The Lipkin–Meshkov–Glick model with 100 fermions: bounds from sums of squares

100 fermions occupy two 100-fold levels a distance 150 apart, in the multiplet of largest quasi-spin. They have the pair-scattering term −(S₊² + S₋²)/2, an exchange term −2 (S_x² + S_y²) and a one-body mixing −5 S_x. On the 101 states of S = 50, with [S_x, S_y] = iS_z,
H = −3 S_x² − S_y² − 5 S_x + 150 S_z.
Bound the lowest eigenvalue E.

Bounds are rounded outwards (lower ones down, upper ones up). Gaps and percentages come from the printed numbers, unless stated otherwise.

A coherent state along the unit vector n has ⟨S_x²⟩ = 2475 n_x² + 25, so ⟨H⟩ = −7425 n_x² − 2475 n_y² − 250 n_x + 7500 n_z − 100. At n = (√0.75457884, 0, −0.4954), E ≤ −9635.414. At the unrounded minimum the curvatures of ⟨H⟩/S are 203.8 and 229.9, so harmonic fluctuations would lower its −9635.4141 by (√229.9 − √203.8)²/4, to −9635.6106 (uncertified). With m the projection on the unrounded best n, the states m = 49 and 48 lie 217 and 431 above m = 50, and |⟨50|H|48⟩| ≈ 9.27. Mixing m ≥ 48 gives E ≤ −9635.6143 and m ≥ 46 gives E ≤ −9635.6158.

Berezin–Lieb. H is an integral over coherent-state projectors, which resolve the identity, of a function found by S_x → 51 n_x and S_x² → 51·51.5 n_x² − 25.5. So E is at least that function's minimum on the sphere. The function is −7879.5 n_x² − 2626.5 n_y² − 255 n_x + 7650 n_z + 102. Adding 8023.9575 (n² − 1) and completing squares, E ≥ 102 − 8023.9575 − 127.5²/144.4575 − 3825²/8023.9575 ≥ −9857.859.

Real squares. Adding 3.0566 times the Casimir S_x² + S_y² + S_z² = 2550 gives H + 7794.33 = 0.0566 S_x² + 2.0566 S_y² + 3.0566 S_z² − 5 S_x + 150 S_z. Completing each square, E ≥ −7794.33 − 2.5²/0.0566 − 75²/3.0566 ≥ −9745.035. Equality would need the sharp values S_x ≈ 44.2, S_y = 0 and S_z ≈ −24.5, against ΔS_y ΔS_z ≥ |⟨S_x⟩|/2 ≈ 22.1.

Complex squares are positive too, and bring in the commutators:
A = 0.02906 S_x − 0.01353 iS_y − 1.262355, A†A = 0.0008444836 S_x² + 0.0001830609 S_y² − 0.0733680726 S_x + 0.0003931818 S_z + 1.593540146025,
B = 3.02906 S_z − 2.47529 iS_y + 74.993235, B†B = 6.1270605841 S_y² + 9.1752044836 S_z² − 7.4978019274 S_x + 454.3180168182 S_z + 5623.985295765225.
With 3.02906 times the Casimir,
H + 7724.103 = 0.02906 S_x² + 2.02906 S_y² + 3.02906 S_z² − 5 S_x + 150 S_z = A†A/0.02906 + B†B/3.02906 + r S_y² − 1.262355²/0.02906 − 74.993235²/3.02906,
where r = 2.02906 − 0.01353²/0.02906 − 2.47529²/3.02906 ≈ 8.6×10⁻⁷ > 0. So E ≥ −7724.103 − 1.262355²/0.02906 − 74.993235²/3.02906 ≥ −9635.61597.

Diagonalization gives E ≤ −9635.615866, which is about 0.202 below the best coherent state's −9635.4141. Gaps are shares of that 0.202. The harmonic estimate is too high by 2.6%. The best sums of squares of polynomials of degree d in the spin give these bounds, beside the (uncertified) moments of their dual solutions. Each row has its own certificate, which isn't printed, so d = 1 can beat the rounded squares above.
d | operators | E ≥ | gap | ⟨S_x²⟩ | ⟨S_y²⟩ | ⟨S_z²⟩ | ⟨S_x⟩ | ⟨S_z⟩ | time
1 | 4 | −9635.615940 | 0.037% | 1892.72 | 26.58 | 630.70 | 43.44 | −24.76 | 20 ms
2 | 9 | −9635.615867 | 0.00050% | 1892.72 | 26.58 | 630.70 | 43.44 | −24.76 | 40 ms
exact | – | −9635.615867 | – | 1892.72 | 26.58 | 630.70 | 43.44 | −24.76 | –

For other spins, with the linear terms multiplied by S/50, the energy, that scale and each method's gap are below. The row S = 50 uses the figures above, and the others unrounded ones.
S | E ≤ | scale | Berezin–Lieb | real squares | d = 1 | d = 2
25/2 | −610.494 | 0.0368 | 156481% | 73888% | 34836% | 0.71%
25 | −2419.843 | 0.0917 | 122646% | 59534% | ≤0.01% | ≤0.01%
50 | −9635.615 | 0.202 | 110021% | 54168% | 0.037% | 0.00050%
100 | −38455.438 | 0.422 | 104737% | 51938% | 0.027% | ≤0.01%